Temple and Schur bounds for Ni₂Cu₂ as a triangle with a dangling site

Sites 1, 2 are Ni²⁺ (s = 1); sites 3, 4 are Cu²⁺ (s = 1/2). H = Σ J Sᵢ·Sⱼ over 4 bonds (model values, cm⁻¹):
J = 20 on 2–3
J = 16 on 1–3
J = 9 on 3–4
J = 5 on 1–2
Bound E(S), the lowest energy of total spin S, and find the ground state's spin.

Bounds are rounded outwards (lower ones down, upper ones up), and the squared elements w and the terms of Schur's sum are rounded up. Errors and differences come from the printed numbers.

With S(…) summing spins, H is H₀ = 5 S₁·S₂ + 16 S(1,2,4)·S₃ plus V = 4 S₂·S₃ − 7 S₃·S₄. If S(1,2) and S(1,2,4) have spins a and b, H₀ has Kambe's levels ε = 2.5 a(a+1) − 8 b(b+1) + 8 S(S+1) − 16. Piece by piece,
  4 S₂·S₃ ≥ −4×(1/2)×(1 + 1) = −4
  −7 S₃·S₄ ≥ −7×(1/2)×(1/2) = −1.75
So V ≥ −4 − 1.75 = −5.75.

By Weyl, a sector's nth level is at least its nth ε − 5.75; ρ is this bound for n = 2. Its first Kambe state has ⟨H⟩ = η ≥ E, where each bond of V adds J × projection factors × the dot product of the groups it joins. V's squared elements w to other states follow from 6j symbols, and only nonzero ones are listed. Temple gives E ≥ η − Σw/(ρ − η) if η < ρ. The Schur complement gives E ≥ L if L < ρ and Σ w/(ε − 5.75 − L) ≤ η − L.

S = 1, 4 multiplets: (a, b) = (1, 3/2) at ε = −25, (2, 3/2) at −15, (0, 1/2) at −6, (1, 1/2) at −1.
  η = −25 + 4×(1/3)×(−5/4) − 7×(1/3)×(−5/4) = −23.75, and ρ = −20.75.
  To (2, 3/2) at −15: w = 4²×5/144 < 0.5556
  To (0, 1/2) at −6: w = 4²×4/9 < 7.112
  To (1, 1/2) at −1: w = (4 + 2×7)²×1/18 = 18
  Temple: E ≥ −23.75 − 25.6676/3 ≥ −32.31, worse than Weyl's −30.75.
  Schur: L = −25.37 works, as 0.5556/4.62 + 7.112/13.62 + 18/18.62 ≤ 0.121 + 0.523 + 0.967 = 1.611 ≤ 1.62.

S = 2, 3 multiplets: (a, b) = (2, 5/2) at ε = −23, (1, 3/2) at 7, (2, 3/2) at 17.
  η = −23 + 4×(2/5)×(−7/4) − 7×(1/5)×(−7/4) = −23.35, and ρ = 1.25.
  To (1, 3/2) at 7: w = 4²×3/10 = 4.8
  To (2, 3/2) at 17: w = (4 + 2×7)²×3/50 = 19.44
  Temple: E ≥ −23.35 − 24.24/24.6 ≥ −24.34.
  Schur: L = −24.09 works, as 4.8/25.34 + 19.44/35.34 ≤ 0.1895 + 0.5501 = 0.7396 ≤ 0.74.

S = 0, 2 multiplets: (a, b) = (0, 1/2) at ε = −22, (1, 1/2) at −17.
  η = −22 + 0 − 7×(−3/4) = −16.75, and ρ = −22.75.
  To (1, 1/2) at −17: w = 4²×1/2 = 8
  Temple fails, as η ≥ ρ.
  Schur: L = −23.88 works, as 8/1.13 ≤ 7.08 ≤ 7.13.

Diagonalization certifies −24.958 ≤ E(1) ≤ −24.957. Errors from that upper end, relative to η − E ≈ −23.75 + 24.957 = 1.207, with Schur and Ritz keeping the lowest Kambe states exactly:
  Weyl: ≥ −30.75 (480%)
  Temple: ≥ −32.31 (609%)
  1 state: ≥ −25.37 (34%), ≤ −23.75 (100%)
  2 states: ≥ −25.27 (26%), ≤ −23.88 (89%)
  3 states: ≥ −25.22 (22%), ≤ −24.30 (54%)

For other spins Weyl gives E(3) ≥ 19.25 from (2, 5/2). So S = 1 is lowest, by between −24.09 + 24.957 = 0.867 and −23.35 + 24.958 = 1.608 cm⁻¹.